Gap at charge neutrality of a Dirac cone in a square superlattice with plane group p4mm

In the infinite plane, H = σ·p + U + mσz with p = −i∇ and

U = 0.4 C₁ − 0.2 C₂
m = 0.2
C₁ = cos x + cos y
C₂ = cos 2x cos y + cos x cos 2y

The coordinates are the phases of the reciprocal basis vectors b₁ and b₂, the second anticlockwise of the first, and energies are in units of ħ|b₁| times the cone's velocity. Reciprocal vectors G = (h, j) have integer entries, and |G|² = h² + j². Number the bands in order as …, −1, 1, …, continuing from the bare cones. Bound Δ = min E₁(k) − max E₋₁(k).

Bounds, including those on ‖W‖ and |k| below, are rounded outwards (lower ones down, upper ones up). Percentages and bounds on Δ come from the printed numbers.

Subdivision bounds the two entries of W = U + mσz: −0.43 ≤ 0.2 + 0.4 C₁ − 0.2 C₂ ≤ 0.83 and −0.83 ≤ −0.2 + 0.4 C₁ − 0.2 C₂ ≤ 0.43. So ‖W‖ ≤ 0.83.

H has no lowest level, so a truncated matrix A gives no bound by itself. In the window |E| < 0.51, and for |k| ≤ 0.708, an omitted wave keeps a margin d = |G| − 0.708 − 0.83 − 0.51. If every d is positive, the omitted block of H − E has an inverse between ±1/d, even while W is being switched on. So by the Schur complement, with N states kept, bands −1 and 1 lie between levels N/2 and N/2 + 1 of A − R and the same levels of A + R, where R = Σ W|p⟩⟨p|W/d over the omitted states. A bound counts only if it falls inside the window. Where a coarse search puts the edges:

states | least d | E₋₁ at Γ, in A | certified | E₁ at Γ, in A | certified
18 | (√4 − 0.708) − 1.34 ≈ −0.05 | −0.1386 | no bound | 0.1386 | no bound
42 | (√8 − 0.708) − 1.34 ≈ 0.78 | −0.1376 | [−0.1409, −0.1341] | 0.1376 | [0.1341, 0.1409]
90 | (√16 − 0.708) − 1.34 ≈ 1.95 | −0.13693 | [−0.13695, −0.13692] | 0.13693 | [0.13692, 0.13695]

In A, E₋₁ is too low with 18 or 42 states, and E₁ is too high with 18 or 42 states. The lattice's symmetries, with the spin turned to match and time reversed for each reflection, leave 1/8 of the zone, a triangle with corners Γ = (0, 0), X = (1/2, 0) and M = (1/2, 1/2).

k | bare cones | E₋₁ | E₁
Γ | 0, 0 | [−0.137, −0.136] | [0.136, 0.137]
X | −0.50, 0.50 | [−0.387, −0.386] | [0.386, 0.387]
M | −0.71, 0.71 | [−0.442, −0.440] | [0.440, 0.442]

A is affine in k. On a triangle, the top Ritz value of A + R in the centre's states up to band −1 is convex, and so greatest at a corner. Six triangles give E₋₁ ≤ −0.126:

corners | top Ritz value there
Γ, (1/8, 0), (1/16, 1/16) | −0.126, −0.162, −0.150
(1/16, 1/16), (1/8, 0), (1/8, 1/8) | −0.151, −0.162, −0.192
(1/8, 0), (1/4, 0), (1/8, 1/8) | −0.166, −0.236, −0.182
(1/8, 1/8), (1/4, 0), (1/4, 1/4) | −0.191, −0.220, −0.293
(1/4, 0), X, (1/4, 1/4) | −0.237, −0.373, −0.265
(1/4, 1/4), X, M | −0.292, −0.336, −0.403

For E₁, add to A − R a large multiple of the projector on the centre's states up to band −1. By its rank, the least eigenvalue is still at most the level that bounds E₁. That is concave, and so least at a corner. Six triangles give E₁ ≥ 0.126:

corners | least eigenvalue there
Γ, (1/8, 0), (1/16, 1/16) | 0.126, 0.162, 0.150
(1/16, 1/16), (1/8, 0), (1/8, 1/8) | 0.151, 0.162, 0.192
(1/8, 0), (1/4, 0), (1/8, 1/8) | 0.166, 0.236, 0.182
(1/8, 1/8), (1/4, 0), (1/4, 1/4) | 0.191, 0.220, 0.293
(1/4, 0), X, (1/4, 1/4) | 0.237, 0.373, 0.264
(1/4, 1/4), X, M | 0.292, 0.335, 0.403

Conversely, E₋₁ ≥ −0.136949 at Γ and E₁ ≤ 0.136949 there too, so Δ ≤ 0.273898. The slack is the distance to that, as a share of its size. Now bisect the worst cell repeatedly, each half keeping its parent's bound if that is better.

triangles | max E₋₁ ≤ | min E₁ ≥ | Δ ≥ | slack | time
6 + 6 | −0.126 | 0.126 | 0.252 | 8.0% | 0.2 s
24 + 24 | −0.136920 | 0.136920 | 0.273840 | 0.021% | 0.9 s

So 0.273840 ≤ Δ ≤ 0.273898. Discarding the cells whose bounds rule them out puts the maximum within 0.0056 of Γ and the minimum within 0.0056 of Γ, up to symmetry.